The low levels of He₂H₆⁹⁺ as a piece of the triangular lattice

Nuclei 1–8, of charges 1, 1, 2, 1, 1, 2, 1, 1, are fixed in the xy plane at (0,1), (0,3), (1,0), (1,2), (2,1), (2,3), (3,0) and (3,2), with x in units of 0.5 and y in units of 0.5√3. An electron in ℝ³, at distances r₁, …, r₈ from them, has H = −½Δ − 1/r₁ − 1/r₂ − 2/r₃ − 1/r₄ − 1/r₅ − 2/r₆ − 1/r₇ − 1/r₈ in atomic units. Which levels lie below −4.5, and in what order?

Bounds are rounded outwards (lower ones down, upper ones up). Gaps come from the printed bounds.

The point group C₂h makes the sites within {1,8}, {2,7}, {3,6} and {4,5} equivalent. Its 4 symmetry sectors are named here by a function that belongs to each, about the centroid, (s) being the invariant one. The second level of (s) is called 2(s). One s orbital on each of the 8 sites spans 4×(s) and 4×(x), and the 24 p orbitals span 8×(s), 8×(x), 4×(z) and 4×(xz).

The table gives the distances Rᵢⱼ and, from their unrounded values, the potential of the other charges Zⱼ and ⟨H⟩ (rounded up) in each nucleus's own 1s orbital.
site | to 1 | to 2 | to 3 | to 4 | to 5 | to 6 | to 7 | to 8 | Σ Zⱼ/Rᵢⱼ | 1s energy
1 | 0 | 1.73 | 1 | 1 | 1 | 2 | 1.73 | 1.73 | 6.73 | −5.94
2 | 1.73 | 0 | 2.65 | 1 | 2 | 1 | 3 | 1.73 | 5.74 | −5.28
3 | 1 | 2.65 | 0 | 1.73 | 1 | 2.65 | 1 | 2 | 5.21 | −7.04
4 | 1 | 1 | 1.73 | 0 | 1 | 1 | 2 | 1 | 7.65 | −6.40

By Birman–Schwinger, the levels below −(3)²/2 are as many as the eigenvalues above 3 of Σ ZᵢPᵢₙ/n, where Zᵢ is site i's charge and Pᵢₙ projects on its shell n of Sturmians (hydrogen orbitals with exponent 3) in the inner product of −½Δ + 4.5. Past shell N, replacing 1/n by 0 can only lower that count, and by 1/(N+1) only raise it. The larger count is finite once 10/(N+1) < 3, from N = 3 on. Interval arithmetic gives these numbers of levels in each sector, and of states in all:
N | (s) | (x) | (z) | others | states | time
2 | ≥1 | ≥0 | ≥0 | ≥0 | ≥1 | 7 ms
3 | 1–6 | 1–6 | 0–1 | 0–1 | 2–14 | 20 ms
4 | 1–4 | 2–4 | 1 | 0–1 | 4–10 | 30 ms
6 | 3 | 2–3 | 1 | 0 | 6–7 | 80 ms
8 | 3 | 2 | 1 | 0 | 6 | 0.3 s
So exactly 6 states, not counting spin, lie below −4.5.

Moving the exponent from 3 until a count changes encloses each level E.
level | N=4 (0.1 s) | N=6 (0.3 s) | N=10 (2.4 s) | functions | last gap/(−E)
1(s) | [−8.43, −7.40] | [−8.19, −7.99] | [−8.137, −8.107] | 880 | 0.4%
2(s) | [−6.80, −4.38] | [−6.24, −5.52] | [−6.07, −5.95] | 880 | 2%
3(s) | [−5.47, −3.49] | [−5.06, −4.64] | [−4.978, −4.937] | 880 | 0.8%
1(x) | [−8.01, −5.99] | [−7.53, −7.06] | [−7.418, −7.344] | 880 | 1%
2(x) | [−6.14, −5.05] | [−5.95, −5.77] | [−5.912, −5.894] | 880 | 0.3%
1(z) | [−5.23, −4.51] | [−5.124, −5.042] | [−5.1121, −5.1071] | 660 | 0.1%
Of 11 pairs of levels in different sectors, these columns order 4, 9 and 11. N = 10 proves 1(s) < 1(x) < 2(s) < 2(x) < 1(z) < 3(s).

The first excitation, to 1(x), costs between 0.689 and 0.793.

With all lengths times 0.5, N = 10 gives 1(s) in [−13.683, −13.669], 1(x) in [−10.876, −10.840], 2(s) in [−7.058, −7.019], 2(x) in [−8.4478, −8.4383], 1(z) in [−7.4554, −7.4525] and 3(s) in [−5.917, −5.885]. So on the way 2(s) crosses 2(x) and 2(s) crosses 1(z).